Quantum bond vibrations in an acyclic C₁₄H₁₆ skeleton

In a Su–Schrieffer–Heeger model without Coulomb terms, 14 π electrons in all, each of spin ½, move on 14 carbon atoms, bonded along 1–2–3–4–5–6–7–8–9–10, 5–13–14, 8–11–12. The one-electron matrix h has −t on each of the 13 bonds, and each t is the coordinate of its own untruncated oscillator, with the potential (t − 1)²/κ and the quantum ω. In units of an unstrained bond's hopping, κ = 0.4 and ω = 0.05. Enclose the ground energy E, counted from the free oscillators' zero-point energy.

Bounds are rounded outwards (lower ones down, upper ones up), and both terms of a bond's energy are rounded so as to lower it. The tables' gaps come from the printed numbers.

At t = 1, det(x + h) = (x − 1)²(x + 1)²(x¹⁰ − 11x⁸ + 41x⁶ − 58x⁴ + 23x² − 1). The occupied Hückel levels are −2.130, −1.899, −1.503, −1.000, −1.000, −0.740, −0.222, which before rounding give −16.989. A Lewis structure that doubles 1–2, 3–4, 5–6, 7–8, 9–10, 11–12, 13–14, at t = 1.4, gives E ≤ −7·2.4 = −16.8.

At any geometry the electrons' energy is at least −tr|X|, with X = h − μ, and tr|X| ≤ tr(A + XA⁻¹X)/2 for every matrix A > 0. That is quadratic in the t's, so H lies above a set of softened harmonic oscillators. For μ = 0 and a diagonal A, each atom adds −A/2. A bond gains −ct², with c the mean of 1/A on its two atoms, and its ground energy is −c/(1 − κc) + (ω/2)(√(1 − κc) − 1).
A = 1.8, as in McClelland's bound, gives E ≥ −14·0.9 − 13(0.7143 + 0.003) = −21.9249. Better, take A = 1.4 on the four atoms with one bond, 1.8 on the eight atoms with two bonds and 2.2 on the two atoms with three bonds:
four bonds of type 1–2: c = 40/63, 1 − κc = 47/63, energy −0.8511 − 0.0035
three bonds of type 2–2: c = 5/9, 1 − κc = 7/9, energy −0.7143 − 0.003
six bonds of type 2–3: c = 50/99, 1 − κc = 79/99, energy −0.633 − 0.0027
So E ≥ −(4·1.4 + 8·1.8 + 2·2.2)/2 − 4·0.8546 − 3·0.7173 − 6·0.6357 = −21.5845.

From above, relaxing the bonds to t = 1 + κp, with p the bond order, moves the levels to −2.63, −2.35, −1.90, −1.36, −1.31, −1.01, −0.35, at an elastic cost of 2.432. From the unrounded levels, that determinant gives E ≤ −19.392, and mixing in states with one phonon and one electron–hole pair gives E ≤ −19.405 (30 ms). The unrounded levels' HOMO–LUMO gap goes from 0.445 to 0.700. The tables give upper minus lower bound relative to the upper bound's gain over Hückel, here 2.416. The choice A = |X|, with μ at the Fermi level, makes the inequality exact at one geometry. At the relaxed one its diagonal is 1.21, 1.73, 1.58, 1.60, 1.89, 1.57, 1.59, 1.86, 1.71, 1.23, 1.71, 1.23, 1.70, 1.24. The first two rows are worked above, and each later bound is a separate certificate with a full matrix A.
A | E ≥ | gap
a number | −21.9249 | 104%
by number of bonds | −21.5845 | 90%
|X| with every t ≈ 1.26 | −19.637 | 9.6%
|X| at the relaxed geometry | −19.461 | 2.3%
optimized (10 ms) | −19.461 | 2.3%

At the relaxed geometry the comparison potential touches the true one and is convex, so for classical nuclei that geometry is the global minimum (to 10⁻⁶ in energy). The optimized A leaves frequencies of 0.67, 0.70, 0.72, 0.72, 0.74, 0.74, 0.78, 0.85, 0.86, 0.87, 0.88, 0.89, 0.90 times ω. Against the determinant it loses 0.069, 1.1% of that in the potential's minimum and 98.9% in zero-point energy, while the phonon admixture gains 0.013. Uncertified:
bonds | Hückel p | relaxed t | mean t in the lower bound
1–2 | 0.86 | 1.36 | 1.36
2–3 | 0.49 | 1.18 | 1.18
3–4 | 0.76 | 1.32 | 1.32
4–5 | 0.50 | 1.18 | 1.18
5–6 | 0.64 | 1.28 | 1.27
5–13 | 0.44 | 1.16 | 1.16
6–7 | 0.61 | 1.22 | 1.23
7–8 | 0.65 | 1.28 | 1.28
8–9, 8–11 | 0.45 | 1.16 | 1.17
9–10, 11–12 | 0.88 | 1.36 | 1.36
13–14 | 0.89 | 1.36 | 1.36

one change | range of relaxed t | E ≥, relaxed A | E ≥, optimized A | E ≤ | gap
ω = 0.03 | as above | −19.434 | −19.434 | −19.400 | 1.4%
ω = 0.3 | as above | −19.803 | −19.780 | −19.460 | 13%
ω = 0.5 | as above | −20.077 | −20.019 | −19.496 | 21%
ω = 1 | as above | −20.762 | −20.573 | −19.568 | 39%
κ = 0.1 | 1.04 to 1.09 | −17.605 | −17.605 | −17.588 | 2.8%
κ = 0.2 | 1.08 to 1.18 | −18.222 | −18.221 | −18.190 | 2.6%
κ = 0.3 | 1.12 to 1.27 | −18.841 | −18.840 | −18.796 | 2.4%
κ = 1.2 | 1.39 to 2.13 | −24.518 | −24.516 | −24.399 | 1.6%
κ = 1.5 | 1.44 to 2.43 | unstable | −26.458 | −26.326 | 1.4%